Where the heavier nuclei go in HeH₃⁴⁺ as a piece of the face-centred cubic lattice

Sites 1–4 are fixed at (0,0,0), (0,2,0), (1,1,0) and (2,1,1), in units of 1.8/√2. Arrangement I has He on 1; II has He on 3; III has He on 4. The other sites hold protons. An electron in ℝ³ has H = −½Δ − Σ Zᵢ/rᵢ in atomic units, Zᵢ being the 4 charges and rᵢ its distances to them. How do I, II and III rank by the ground energy E, and by E + U with the nuclear repulsion U?

Bounds are rounded outwards (lower ones down, upper ones up). Differences and the percentage come from the printed bounds.

First, each one's point group, its repulsion, and the upper bound from an atomic orbital exp(−Zᵢrᵢ) on the best site:
I (C₁): U = 4/1.8 + 2/√6.48 + 3/√9.72 is in [3.970146, 3.970147]. Site 1 feels the potential 1/1.8 + 1/2.55 + 1/3.12 ≈ 1.27, and gives E ≤ −3.26.
II (Cs): U = 6/1.8 + 1/√6.48 + 2/√9.72 is in [4.367670, 4.367671]. Site 3 feels the potential 3/1.8 ≈ 1.67, and gives E ≤ −3.66.
III (Cs): U = 4/1.8 + 1/√6.48 + 4/√9.72 is in [3.898059, 3.898060]. Site 4 feels the potential 1/1.8 + 2/3.12 ≈ 1.20, and gives E ≤ −3.19.

By Lieb's monotonicity theorem, E can't fall if none of the 6 distances shrinks. No matching of equal nuclei does that for any two of I, II and III.

Write E = −k²/2. Relative to −½Δ + k²/2, each k/rᵢ has the eigenvalue 1/n on the nth shell of Sturmians (hydrogen orbitals with exponent k) about its site. Raising these to 1/(N+1) past shell N can only strengthen the attraction, and dropping them only weaken it, so finite matrices enclose E (Birman–Schwinger). The table has these enclosures, and how many of the 3 pairs they order.
N | I | II | III | by E | by E+U | time
2 | [−4.52, −2.33] | [−4.55, −2.57] | [−4.52, −2.29] | 0 | 0 | 70 ms
4 | [−3.60, −2.98] | [−3.83, −3.44] | [−3.57, −2.88] | 0 | 0 | 90 ms
6 | [−3.42, −3.19] | [−3.74, −3.60] | [−3.36, −3.10] | 2 | 0 | 0.2 s
9 | [−3.358, −3.276] | [−3.700, −3.652] | [−3.290, −3.195] | 2 | 0 | 1.8 s

N = 9 leaves open I/III in E, and I/II, I/III, II/III in E + U. The ground state is invariant under its point group, and the same shells give a floor ρ under the second invariant level. So an invariant Gaussian trial function with variance σ² has Temple's E ≥ ⟨H⟩ − σ²/(ρ − ⟨H⟩).
I: 452 functions (13 s) give E ≤ ⟨H⟩ ≤ −3.325304 and σ² ≤ 0.000108; with ρ = −2.5, E(I) ≥ −3.325304 − 0.000108/0.825304 ≥ −3.32544.
II: 277 functions (7.3 s) give E ≤ ⟨H⟩ ≤ −3.6811653 and σ² ≤ 0.000140; with ρ = −2.24, E(II) ≥ −3.6811653 − 0.000140/1.4411653 ≥ −3.681263.
III: 277 functions (6.3 s) give E ≤ ⟨H⟩ ≤ −3.251602 and σ² ≤ 0.000105; with ρ = −2.52, E(III) ≥ −3.251602 − 0.000105/0.731602 ≥ −3.25175.

With the best bounds above, the differences in E are I − II in [0.35572, 0.35596] and III − I in [0.07355, 0.07384]. So II < I < III. The widest enclosure is 0.034% of the least difference between II and III, 0.4294153. The differences in E + U are III − I in [0.00146, 0.00176] and II − III in [0.03994, 0.04020]. So I < III < II. I beats III although its nuclei repel more.